Bottom of the lowest band, from local energies, in a hexagonal lattice with plane group p31m

A particle in the infinite continuum has H = −∇² + V, where

V = C₁ − 0.4 C₂ + 0.4 C₃
C₁ = cos x + cos y + cos(x − y)
C₂ = sin(2x − y) − sin(x − 2y) − sin(x + y)
C₃ = sin(3x − 2y) + sin(3x − y) − sin(2x − 3y) − sin(2x + y) − sin(x − 3y) − sin(x + 2y)

The coordinates are the phases bᵢ·r of the cell's reciprocal basis, so ∇² = ∂x² + ∂x∂y + ∂y², with energies in units of ħ²b₁²/2m. Reciprocal vectors G = (h, j) have integer entries, and |G|² = h² + hj + j². Bound the least energy E₀, which is measured from V's mean.

Bounds are rounded outwards (lower ones down, upper ones up). Percentages come from the printed numbers.

Term by term V ≥ −(1×3 + 0.4×3 + 0.4×6) = −6.6, and subdividing the cell proves V ≥ v = −2.58. To improve on E₀ ≥ −2.58, write H = (∇ + ∇S)†·(∇ + ∇S) + ε, with S real and periodic. Here ε = V + ∇²S − |∇S|² is the local energy of exp(−S). The first term is nonnegative and annihilates exp(−S), so min ε ≤ E₀ ≤ max ε (Barta).

Build S from C₁, C₂ and C₃. Each symmetrized wave C below has −∇²C = tC, so its coefficient in ∇Cᵢ·∇Cⱼ is that in CᵢCⱼ times (tᵢ + tⱼ − t)/2.

wave | t | size at most
C₁ | 1 | 3
C₂ | 3 | 3
C₃ | 7 | 6
C₄ = cos(2x − y) + cos(x − 2y) + cos(x + y) | 3 | 3
C₅ = cos 2x + cos 2y + cos(2x − 2y) | 4 | 3
C₆ = cos(3x − 2y) + cos(3x − y) + cos(2x − 3y) + cos(2x + y) + cos(x − 3y) + cos(x + 2y) | 7 | 6
C₇ = cos 3x + cos 3y + cos(3x − 3y) | 9 | 3
C₈ = cos(4x − 2y) + cos(2x − 4y) + cos(2x + 2y) | 12 | 3
C₉ = sin(4x − 2y) − sin(2x − 4y) − sin(2x + 2y) | 12 | 3
C₁₀ = cos(4x − 3y) + cos(4x − y) + cos(3x − 4y) + cos(3x + y) + cos(x − 4y) + cos(x + 3y) | 13 | 6
C₁₁ = sin(4x − 3y) + sin(4x − y) − sin(3x − 4y) − sin(3x + y) − sin(x − 4y) − sin(x + 3y) | 13 | 6
C₁₂ = cos 4x + cos 4y + cos(4x − 4y) | 16 | 3
C₁₃ = cos(5x − 3y) + cos(5x − 2y) + cos(3x − 5y) + cos(3x + 2y) + cos(2x − 5y) + cos(2x + 3y) | 19 | 6
C₁₄ = cos(5x − 4y) + cos(5x − y) + cos(4x − 5y) + cos(4x + y) + cos(x − 5y) + cos(x + 4y) | 21 | 6
C₁₅ = cos 5x + cos 5y + cos(5x − 5y) | 25 | 3
C₁₆ = cos(6x − 3y) + cos(3x − 6y) + cos(3x + 3y) | 27 | 3
C₁₇ = cos(6x − 4y) + cos(6x − 2y) + cos(4x − 6y) + cos(4x + 2y) + cos(2x − 6y) + cos(2x + 4y) | 28 | 6

C₁² = 3/2 + C₁ + C₄ + (1/2) C₅, so |∇C₁|² = 3/2 + (1/2) C₁ − (1/2) C₄ − (1/2) C₅
C₁C₂ = (1/2) C₃, so ∇C₁·∇C₂ = −(3/4) C₃
C₁C₃ = C₂ + (1/2) C₃ + C₉ + (1/2) C₁₁, so ∇C₁·∇C₃ = (5/2) C₂ + (1/4) C₃ − 2 C₉ − (5/4) C₁₁
C₂² = 3/2 − C₄ + C₇ − (1/2) C₈, so |∇C₂|² = 9/2 − (3/2) C₄ − (3/2) C₇ + (3/2) C₈
C₂C₃ = C₁ − C₅ − (1/2) C₆ + (1/2) C₁₀ + C₁₂ − (1/2) C₁₃, so ∇C₂·∇C₃ = (9/2) C₁ − 3 C₅ − (3/4) C₆ − (3/4) C₁₀ − 3 C₁₂ + (9/4) C₁₃
C₃² = 3 + C₁ − C₄ − C₆ − C₈ + C₁₂ + C₁₄ + C₁₅ − C₁₆ − (1/2) C₁₇, so |∇C₃|² = 21 + (13/2) C₁ − (11/2) C₄ − (7/2) C₆ − C₈ − C₁₂ − (7/2) C₁₄ − (11/2) C₁₅ + (13/2) C₁₆ + (7/2) C₁₇

For S = s₁C₁ + s₂C₂ + s₃C₃, ε has mean −1.5 s₁² − 4.5 s₂² − 21 s₃², and its terms include C₁ times 1 − s₁ − 0.5 s₁² − 9 s₂s₃ − 6.5 s₃², C₂ times −0.4 − 3 s₂ − 5 s₁s₃ and C₃ times 0.4 − 7 s₃ + 1.5 s₁s₂ − 0.5 s₁s₃.

The coefficients 1, −2/15 and 2/35 would make ∇²S cancel V. Tuned for a term-by-term estimate, S = 0.48 C₁ − 0.16 C₂ + 0.039 C₃ gives
ε = −0.492741 + 0.4510735 C₁ − 0.0136 C₂ + 0.00244 C₃ + 0.1619655 C₄ + 0.07776 C₅ − 0.0040365 C₆ + 0.0384 C₇ − 0.036879 C₈ + 0.07488 C₉ − 0.00936 C₁₀ + 0.0468 C₁₁ − 0.035919 C₁₂ + 0.02808 C₁₃ + 0.0053235 C₁₄ + 0.0083655 C₁₅ − 0.0098865 C₁₆ − 0.0053235 C₁₇.
The waves add up to at most 3.3344 in size, so E₀ ≥ −3.828, which is no better than v.

Tuned for the true minimum, S = 0.47 C₁ − 0.13 C₂ + 0.032 C₃ gives
ε = −0.428904 + 0.450334 C₁ − 0.0852 C₂ + 0.07683 C₃ + 0.141432 C₄ + 0.08549 C₅ − 0.002656 C₆ + 0.02535 C₇ − 0.024326 C₈ + 0.06016 C₉ − 0.00624 C₁₀ + 0.0376 C₁₁ − 0.023936 C₁₂ + 0.01872 C₁₃ + 0.003584 C₁₄ + 0.005632 C₁₅ − 0.006656 C₁₆ − 0.003584 C₁₇.
At (0, π), ε ≈ −0.982, and subdivision proves −1.012 ≤ ε ≤ 1.60 everywhere.

Since min ε is concave in S, it can be maximized numerically, and then proved by subdivision. The listed waves join S in order of their terms' sizes in the last ε above. The shortfall is measured from the upper end of −0.79952 ≤ E₀ ≤ −0.79951, which Ritz's method and a Schur complement give in 468 fully symmetric functions (the ground state is positive, so it has that symmetry).

waves in S | rounded coefficients of C₁, C₂, C₃ | E₀ ≥ | relative shortfall | time
C₁, C₂ and C₃ | 0.47, −0.13, 0.031 | −1.006 | 26% | 46 ms
+ C₄, C₅ | 0.58, −0.14, 0.027 | −0.932 | 17% | 65 ms
+ C₉, C₁₁, C₁₃ | 0.58, −0.14, 0.028 | −0.889 | 11% | 0.1 s
+ C₇, C₈, C₁₀, C₁₂, C₁₄ | 0.60, −0.17, 0.030 | −0.815 | 1.9% | 0.3 s
+ C₆, C₁₅, C₁₆, C₁₇ | 0.63, −0.16, 0.030 | −0.812 | 1.6% | 0.5 s
+ 17 more from the previous row's ε | 0.63, −0.17, 0.031 | −0.8030 | 0.44% | 5.1 s

Add one wave to C₁, C₂ and C₃ and optimize again, for six of the 14 others. C₄ with a rounded coefficient of 0.020 gives E₀ ≥ −0.950 (removing 27% of the shortfall), C₅ with −0.010 gives −0.975 (15%), C₇ with 0.0076 gives −0.953 (26%), C₉ with −0.0035 gives −0.997 (4.4%), C₁₁ with 0.0016 gives −0.992 (6.8%) and C₁₃ with 0.0017 gives −0.951 (27%).

Second-order perturbation theory gives −1²×(3/2)/1 − 0.4²×(3/2)/3 − 0.4²×3/7 ≈ −1.649, which is provably too low, by about 106% of |E₀|.